Sum-rule bounds on the Van Vleck susceptibility of dichlorine

Dichlorine, Cl₂, has a bond of 2.01 Å along z. Ĥ is the Coulomb Hamiltonian of 10 electrons (24 more are frozen) in 10 orbitals: 5σg² 2πu⁴ 2πg⁴ of Hartree–Fock (RHF) in aug-cc-pVDZ, and the 5 virtual combinations spanning their coupled response to a magnetic field along x. Its rounded integrals define a finite-basis problem, not the continuum one. Energies are in Eh, with totals counted from E(RHF) = −918.966 Eh. The Fock levels are 5σg −0.597, 2πu −0.569, 2πg −0.448, v₁ 0.221, v₂ 0.341, v₃ 0.427, v₄ 0.587 and v₅ 0.770. Percentages are uncertified weights of vectors in excitations i → a of the RHF determinant (only the largest are listed).

ψ is the lowest of 2528 ¹Ag states (in D₂h). An excited state n, at ω above it, has strength s = |⟨n|L_x|ψ⟩|², with the electrons' angular momentum taken about the centre of nuclear charge. Bound ξ_xx = ½Σs/ω in atomic units, from the sums m_k = Σsωᵏ, which are expectation values in ψ, and a sharp floor under ω. Bounds are rounded outwards. Widths are taken from the printed bounds; other table entries, intermediate steps and diagnostics use unrounded values.

L_x takes ψ into 2428 excited ¹B₃g states, as 38% 2πg → v₂, 22% 2πg → v₃ and 20% 2πu → v₁. The lowest (76% 2πu → v₁) has ω ≥ Δ = 0.472. Both ψ and Δ come from an untimed diagonalization, and are then verified. The sums are m₀ = 14.7161, m₁ = 9.67748, m₂ = 6.94084 and m₃ = 5.47312. Putting every ω at Δ gives Unsöld's ξ_xx ≤ ½m₀/Δ = 7.3581/0.472 ≈ 15.6. The mean is a₁ = m₁/m₀ = 0.65761, so by convexity ξ_xx ≥ 7.3581/0.65761 ≈ 11.1. With the variance b₁² = m₂/m₀ − a₁² ≈ 0.03920, the worst case is a 2×2 matrix with elements a₁, b₁ and a* that has one level at Δ. That needs a* = 0.472 + 0.03920/(0.65761 − 0.472) ≈ 0.6832, so ξ_xx ≤ 7.3581/(0.65761 − 0.03920/0.6832) ≈ 12.3. From m₃ the true element is a₂ ≈ 0.9178, and 7.3581/(0.65761 − 0.03920/0.9178) ≈ 11.966 is a lower bound again. In general the sums through m_2k fix k Lanczos steps, and ξ_xx = ½m₀/(a₁ − b₁²/(a₂ − b₂²/…)). As the derivatives of 1/ω alternate in sign, this is too low when cut off after a_k (Gauss), and too high when closed by the a* that puts a pole at Δ (Radau):
k | a_k | b_k | a* | ξ_xx ≥ | ≤ | width/middle
1 | 0.6576 | 0.1980 | 0.6832 | 11.1 | 12.3 | 10%
2 | 0.9178 | 0.2346 | 0.7067 | 11.966 | 12.044 | 0.65%
3 | 1.317 | 0.6498 | 1.164 | 12.006 | 12.023 | 0.14%
4 | 1.613 | 0.7142 | 1.606 | 12.0165 | 12.0201 | 0.030%

The 4 steps take 35 ms. At k = 2, Gauss puts the rounded strengths 11.40 at 0.551 and 3.32 at 1.025, and Radau 5.34 at 0.472, 7.64 at 0.680 and 1.74 at 1.131. The uncertified spectrum's main lines are 3.33 at 0.473 (76% 2πu → v₁), 1.18 at 0.519 (76% 2πg → v₂) and 6.60 at 0.601 (86% 2πg → v₃). Radau's pole at Δ gives 47% of its bound, and the real level 29% of ξ_xx. The upper side has 32% of the unrounded slack.

For comparison, coupled Hartree–Fock with all electrons and all of aug-cc-pVDZ gives ξ_xx = 14.0 (uncertified).

Changing Cl–Cl from 2.01 Å, with new orbitals:
Cl–Cl | Δ | m₀ | a₁ | b₁ | ξ_xx at k = 1 | at k = 4
2.40 Å | 0.196 | 19.14 | 0.6827 | 0.246 | [14.0, 19.4] | [18.017, 18.102]
2.70 Å | 0.079 | 21.70 | 0.7223 | 0.268 | [15.0, 31.5] | [27.28, 28.26]

So ξ_xx rises at each step from 2.01 Å to 2.70 Å.